An electron in a nanocrystal of cubic symmetry with 38 facets

In nm, the crystal is cut out by x ≤ 5, x + y + z ≤ 8 and 2x + y + z ≤ 11, with their images under every permutation and sign change of x, y and z. Bound the lowest eigenvalue λ of the continuum −∇² with hard walls, and the confinement energy 38.1λ/m meV for an effective mass of m = 0.2 electron masses.

Bounds are rounded outwards (lower ones down, upper ones up). Gaps, percentages and energies in meV come from the printed bounds.

facet | copies | corners | area | distance from (0, 0, 0) | copies×area/distance
x = 5 | 6 | (5, 0, −1), (5, 1, 0), (5, 0, 1), (5, −1, 0) | 2 | 5 | 12/5
x + y + z = 8 | 8 | (3, 3, 2), (2, 3, 3), (3, 2, 3) | √3/2 | 8√3/3 | 3/2
2x + y + z = 11 | 24 | (5, 0, 1), (5, 1, 0), (11/3, 11/3, 0), (3, 3, 2), (3, 2, 3), (11/3, 0, 11/3) | 14√6/3 | 11√6/6 | 672/11

The volume is 20 + 32/3 + 1232/3 = 1324/3, and a ball of that volume has a lower level (Faber–Krahn), so λ ≥ 0.4424. A trial state that is constant on scaled copies of the surface gives λ ≤ π²Σ(area/distance)/(3×volume) ≈ π²×64.991/(3×441.33), at most 0.4845.

The section at height z or −z has the area S = 236/3 − 32z/3 − 4z²/3 for 0 ≤ z ≤ 1, 242/3 − 44z/3 + 2z²/3 for 1 ≤ z ≤ 2, 78 − 12z for 2 ≤ z ≤ 3, 44z − 10z² for 3 ≤ z ≤ 11/3 and 242 − 88z + 8z² for 11/3 ≤ z ≤ 5. By Faber–Krahn in the plane it costs at least V = (2.4048255…)²π/S, so the lowest level of −f″ + Vf is a lower bound. With each slab's least V, integrate −f″ + Vf = 0.405f downwards from f(5) = 0:

down to z | largest S | V ≥ | −f′/f
4.75 | 4.500 | 4.03 | 4.30
4.5 | 8.000 | 2.27 | 2.33
4.25 | 12.50 | 1.45 | 1.65
4 | 18.00 | 1.00 | 1.28
3.75 | 24.50 | 0.741 | 1.03
3.5 | 31.50 | 0.576 | 0.855
3.25 | 37.38 | 0.486 | 0.721
3 | 42.00 | 0.432 | 0.617
2.75 | 45.00 | 0.403 | 0.534
2.5 | 48.00 | 0.378 | 0.465
2.25 | 51.00 | 0.356 | 0.406
2 | 54.00 | 0.336 | 0.353
1.75 | 57.04 | 0.318 | 0.304
1.5 | 60.17 | 0.301 | 0.258
1.25 | 63.38 | 0.286 | 0.215
1 | 66.67 | 0.272 | 0.172
0.75 | 69.92 | 0.259 | 0.130
0.5 | 73.00 | 0.248 | 0.087
0.25 | 75.92 | 0.239 | 0.045
0 | 78.67 | 0.230 | 0.00094

With no node and f still growing at the middle, λ ≥ 0.405. Among states even under x → −x, y → −y and z → −z, Liu's Crouzeix–Raviart bound (10255 faces) puts the first two levels above 0.430 and 1.28. Given the second, Lehmann–Goerisch turns each Ritz upper bound into a lower one, here with polynomials on 88 tetrahedra:

degree | functions | lower | upper | gap/upper | time
2 | 133 | 0.4483 | 0.4543 | 1.3% | 20 ms
3 | 430 | 0.45027 | 0.45076 | 0.11% | 40 ms
4 | 998 | 0.45042 | 0.45056 | 0.031% | 90 ms
6 | 3299 | 0.450474 | 0.450498 | 0.0053% | 0.5 s

With 0.450474 ≤ λ ≤ 0.450498, the energy is 85.8152 to 85.8199 meV, of which Faber–Krahn proves 98% and the slices 90%. The lowest level that is odd under x → −x lies in [0.92009, 0.92048], by the same method, so it is 89.457 to 89.537 meV higher.